Beyond T2 with three-electron density matrices: cyclic B₃H₃ with B1–B2 and B1–B3 at 1.8 Å, (6e, 8o)

The model geometry is planar C2v, with these bond lengths in Å: B1–B2, B1–B3 1.54; B2–B3 1.92; B1–H1 1.20; B2–H2, B3–H3 1.19. Angle: H2–B2–B1 169°. From there B1–B2 and B1–B3 are set to 1.8 Å, with the other exactly given coordinates fixed. H is the Coulomb Hamiltonian of 6 electrons in the 8 natural orbitals of a ¹A₁ CASSCF/cc-pVDZ solution, with 6 inner orbitals (4 a₁, 2 b₂) kept full. This finite model is defined by its integrals in double precision, and its lower bounds say nothing about the continuum.

Orbitals (C2v labels; main atomic weights):
1 (a₁): σ(B–B); B2/B3 2p 37%, B1 2p 27%, B2/B3 2s 24%
2 (b₂): mixed; B1 2p 42%, B2/B3 2p 31%
3 (b₁): π(B–B); B2/B3 2p 71%, B1 2p 29%
4 (a₁): σ(B2–B3); B2/B3 2p 84%, B2/B3 2s 7%
5 (a₂): π*(B2–B3); B2/B3 2p 98%
6 (b₁): π*(B1–B2, B1–B3); B1 2p 69%, B2/B3 2p 28%
7 (b₂): σ*(B–B); B1 2p 54%, B2/B3 2s 29%
8 (a₁): σ*(B1–B2, B1–B3); B1 2s 38%, B2/B3 2s 26%, B1 2p 21%

The determinant Φ with occupations |22200000⟩ lies at −75.5930 hartree. E is H's lowest singlet eigenvalue, in millihartree (mEh) from there, and −E will be called the correlation energy. How much of the gap that the two-electron conditions leave do the four three-electron conditions close, and which of them matter?

Energy bounds are rounded outwards (lower ones down, upper ones up). The gaps and percentages that follow come from the printed numbers, except the last sentence's shares, which are rounded to add up to 100%.

⟨H⟩ is linear in the one- and two-electron density matrices (the moments), so its minimum under conditions that every state obeys is a lower bound, here certified in interval arithmetic. The minimizing moments are called the optimum. With annihilators a, occupations n = a†a and their total N, ⟨B†B⟩ ≥ 0 for any linear combination B of monomials aa (D), a†a† (Q) or a†a (G). For aaa (T1) or a†aa (T2), the three-electron terms cancel in ⟨B†B + BB†⟩ ≥ 0. The moments are spin-invariant, and obey the sum rules ⟨X(N − 6)⟩ = ⟨XS_z⟩ = 0 for X = 1 or a†a.

Full CI (318 ¹A₁ functions) gives a state Ψ with the leading weights |22200000⟩ 0.889, |20220000⟩ 0.021, |21111000⟩ 0.021, |22002000⟩ 0.017, |21100110⟩ 0.0073, |12100101⟩ 0.0072. Ψ proves E ≤ −102.6714 and is numerically exact, so a lower bound's gap to that is its own slack. With two-electron moments alone:
conditions | E ≥ | gap | gap over −E | seconds
DQG | −117.28 | 14.6086 | 14% | 0.2
DQG+T1 | −111.99 | 9.3186 | 9.1% | 0.5
DQG+T1+T2 | −103.772 | 1.1006 | 1.1% | 2.6

T1 and T2 each ask only that a sum of two squares be positive. With three-electron moments as further unknowns, each square can be held positive alone: ⟨B†B⟩ ≥ 0 for B of type aaa (D3) and a†a†a† (Q3), which add up to T1, and a†aa (E3) and a†a†a (F3), which add up to T2. The sum rules, now also with X = a†a†aa, tie the 20 electron triples to the 15 pairs. The unknowns grow from 319 to 4,361, and the new conditions are matrices of these sizes, by spatial symmetry.
operators | a₁ | a₂ | b₁ | b₂
D3, Q3, spin 1/2 | 43 | 41 | 42 | 42
D3, Q3, spin 3/2 | 11 | 17 | 14 | 14
E3, F3, spin 1/2 | 132 | 124 | 128 | 128
E3, F3, spin 3/2 | 54 | 58 | 56 | 56

Each line below adds some of them to DQG+T1+T2. An eigenvalue is the least value of a condition's mean square over B with coefficients of norm 1, and the last column has those below −10⁻⁵ of the conditions left out, at the optimum found. That optimum is uncertified. Its three-electron moments do not enter ⟨H⟩ and need not be unique, so one violated inequality can sometimes be mended at no cost, even where the whole condition cannot.
added | E ≥ | gap over −E | share of the DQG+T1+T2 gap closed | seconds | eigenvalues
D3 and Q3 | −103.772 | 1.1% | 0% | 88 | E3 −0.0059, F3 −0.0064
E3 | −102.915 | 0.24% | 78% | 91 | D3 −0.00012, Q3 −0.00046, F3 −0.0015
F3 | −103.533 | 0.84% | 22% | 91 | D3 −0.0025, E3 −0.0043
E3 and F3 | −102.8088 | 0.13% | 88% | 109 | D3 −0.00011
all four | −102.7792 | 0.10% | 90% | 112 | –

With D3 and Q3, the optimum violates F3, for example on orbitals 1 [σ(B–B)], 2 [mixed], 4 [σ(B2–B3)], 5 [π*(B2–B3)] and 6 [π*(B1–B2, B1–B3)]. Take B₁ = a†₁↑a†₄↑a₆↑, B₂ = a†₁↓a†₄↑a₆↓ and B₃ = a†₁↓a†₂↑a₅↓.
rounded mean of | Ψ | optimum
B₁†B₁ = (1−n₁↑)(1−n₄↑)n₆↑ = n₆↑ − n₁↑n₆↑ − n₄↑n₆↑ + n₁↑n₄↑n₆↑ | 0.0018 | 0.0017
B₂†B₂ = (1−n₁↓)(1−n₄↑)n₆↓ | 0.0020 | 0.0014
B₃†B₃ = (1−n₁↓)(1−n₂↑)n₅↓ | 0.0005 | 0.0002
B₁†B₂ = −(1−n₄↑)a†₁↓a†₆↑a₆↓a₁↑ | −0.0013 | −0.0015
B₁†B₃ = a†₆↑a₄↑a₁↑a†₁↓a†₂↑a₅↓ = a†₁↓a†₂↑a†₆↑a₅↓a₄↑a₁↑ | 0.0002 | 0.0008
B₂†B₃ = −(1−n₁↓)a†₂↑a†₆↓a₅↓a₄↑ | −0.0004 | 0.0009
For B = B₁ + B₂ − B₃, the last column gives ⟨B†B⟩ = 0.0017 + 0.0014 + 0.0002 − 2×0.0015 − 2×0.0008 − 2×0.0009 = −0.0031, against 0.0021 in Ψ. T2 lets this pass, because the optimum's ⟨BB†⟩ is about 0.99, which makes up for it. Imposing this 3×3 block alone gains next to nothing.

With F3, the optimum violates E3, for example on orbitals 4 [σ(B2–B3)], 5 [π*(B2–B3)], 6 [π*(B1–B2, B1–B3)], 7 [σ*(B–B)] and 8 [σ*(B1–B2, B1–B3)]. Take B₁ = a†₇↓a₈↑a₄↑ and B₂ = a†₈↓a₆↑a₅↑.
rounded mean of | Ψ | optimum
B₁†B₁ = n₄↑(1−n₇↓)n₈↑ = n₄↑n₈↑ − n₄↑n₇↓n₈↑ | 0.0005 | 0.0004
B₂†B₂ = n₅↑n₆↑(1−n₈↓) | 0.0001 | 0.0001
B₁†B₂ = a†₄↑a†₈↑a₇↓a†₈↓a₆↑a₅↑ = −a†₄↑a†₈↑a†₈↓a₇↓a₆↑a₅↑ | 0.0000 | −0.0008
In the last column the cross term's size exceeds the Cauchy–Schwarz limit √(0.0004×0.0001) = 0.0002. For B = B₁ + B₂, ⟨B†B⟩ = 0.0004 + 0.0001 − 2×0.0008 = −0.0011, against 0.0006 in Ψ. T2 lets this pass, because the optimum's ⟨BB†⟩ is about 0.020, which makes up for it. Imposing this 2×2 block alone gains next to nothing.

The optima can be compared with Ψ. In this selection, n with no arrow counts both spins, and S is an orbital's spin.
rounded mean of | Ψ | all four | DQG+T1+T2 | DQG
n₁ | 1.969 | 1.968 | 1.967 | 1.957
n₂ | 1.899 | 1.899 | 1.895 | 1.873
n₃ | 1.898 | 1.898 | 1.893 | 1.866
n₄ | 0.078 | 0.078 | 0.082 | 0.101
n₅ | 0.070 | 0.071 | 0.073 | 0.088
n₆ | 0.035 | 0.035 | 0.036 | 0.049
n₇ | 0.027 | 0.027 | 0.028 | 0.034
n₈ | 0.025 | 0.025 | 0.026 | 0.032
a†₄↑a†₄↓a₂↓a₂↑ | −0.143 | −0.143 | −0.146 | −0.163
a†₅↑a†₅↓a₃↓a₃↑ | −0.131 | −0.131 | −0.132 | −0.149
a†₆↑a†₆↓a₃↓a₃↑ | −0.082 | −0.083 | −0.083 | −0.092
S₃·S₅ | −0.015 | −0.015 | −0.014 | −0.015
S₂·S₄ | −0.015 | −0.015 | −0.014 | −0.014

So −102.7792 ≤ E ≤ −102.6714. The three-electron conditions divide the gap by about 1.1006/0.1078 = 10, for 43 times the run time. What is left is the sum of the certificate's squares in Ψ. In the one found, before rounding, E3 holds 65%, F3 holds 26% and D3 holds 9%.